A ring of 21 squares around 1/2 of a flux quantum

· · · A · ·
B C D E F ·
G H I J K ·
L ○ ○ M N O
P Q R S T U

A flux f = 1/2 threads the hole ○, and the lettered unit squares are field-free, with Neumann walls. Bound the lowest eigenvalue λ₁ of the continuum magnetic Laplacian.

Bounds, including those on the difference between two levels, are rounded outwards (lower ones down, upper ones up). Gaps and that difference come from the printed bounds.

For an upper bound, let ψ have constant modulus, and let its phase change only across the strips from the hole to the outside: L, Q and R of length 1; CH and DI of length 2; MNO of length 3. They add like resistors, to Σ1/length = 13/3, so λ₁ ≤ π²/(21×13/3) ≤ 0.109.

From below, split ψ into its means on the squares and a remainder, which costs at least π². That gives 1/λ₁ ≤ 1/a + 1/π², where a is the lowest level of the squares' graph Laplacian, with the phase π on PQ. Less 0.0363, that matrix has these Gaussian pivots:

square | neighbours | diagonal | pivot
A | E | 0.9637 | 0.964
B | C G | 1.9637 | 1.964
C | B D H | 2.9637 | 2.454
D | C E I | 2.9637 | 2.556
E | A D F J | 3.9637 | 2.535
F | E K | 1.9637 | 1.569
G | B H L | 2.9637 | 2.329
H | C G I | 2.9637 | 1.811
I | D H J | 2.9637 | 1.641
J | E I K M | 3.9637 | 2.491
K | F J N | 2.9637 | 1.574
L | G P | 1.9637 | 1.181
M | J N S | 2.9637 | 2.327
N | K M O T | 3.9637 | 2.490
O | N U | 1.9637 | 1.562
P | L Q | 1.9637 | 1.067
Q | P R | 1.9637 | 1.027
R | Q S | 1.9637 | 0.990
S | M R T | 2.9637 | 1.575
T | N S U | 2.9637 | 1.447
U | O T | 1.9637 | 0.00045

All 21 are positive, so a > 0.0363 and λ₁ ≥ 0.0361. On Crouzeix–Raviart triangles of diameter h:

h | edges | Liu's bound | linear Ritz | gap/Ritz | time
1 | 140 | 0.0392 | 0.0470 | 17% | 20 ms
1/2 | 532 | 0.0412 | 0.0443 | 7.0% | 60 ms
1/4 | 2072 | 0.0420 | 0.0433 | 3.0% | 0.1 s
1/8 | 8176 | 0.04238 | 0.04287 | 1.1% | 0.6 s

Given Liu's bound on a higher level, Lehmann–Goerisch with quartic elements encloses two.

f | graph bound | given | λ₁ | λ₂ | strips' bound
1/10 | 0.00231 | λ₃ ≥ 0.356 | 0.002739 to 0.002740 | 0.2380 to 0.2381 | π²/2275 ≤ 0.00434
1/5 | 0.00907 | λ₃ ≥ 0.392 | 0.01068 to 0.01069 | 0.2038 to 0.2039 | 4π²/2275 ≤ 0.0174
3/10 | 0.0192 | λ₃ ≥ 0.429 | 0.02276 to 0.02277 | 0.1698 to 0.1699 | 9π²/2275 ≤ 0.0391
2/5 | 0.0305 | λ₃ ≥ 0.459 | 0.03595 to 0.03596 | 0.1427 to 0.1428 | 16π²/2275 ≤ 0.0695
9/20 | 0.0345 | λ₃ ≥ 0.468 | 0.04077 to 0.04078 | 0.1344 to 0.1345 | 81π²/9100 ≤ 0.0879
1/2 | 0.0361 | λ₃ ≥ 0.472 | 0.04261 to 0.04262 | 0.1313 to 0.1314 | π²/91 ≤ 0.109

At f = 1/2 they avoid crossing by 0.0886 to 0.0888, and the lower quartic state has these probabilities, in percent and uncertified:

  ·   ·   · 7.1   ·   ·
4.0 4.8 5.9 6.7 7.0   ·
3.0 4.3 5.6 6.3 6.7   ·
1.0   ○   ○ 5.5 6.3 6.7
0.1 0.3 1.9 4.3 5.9 6.6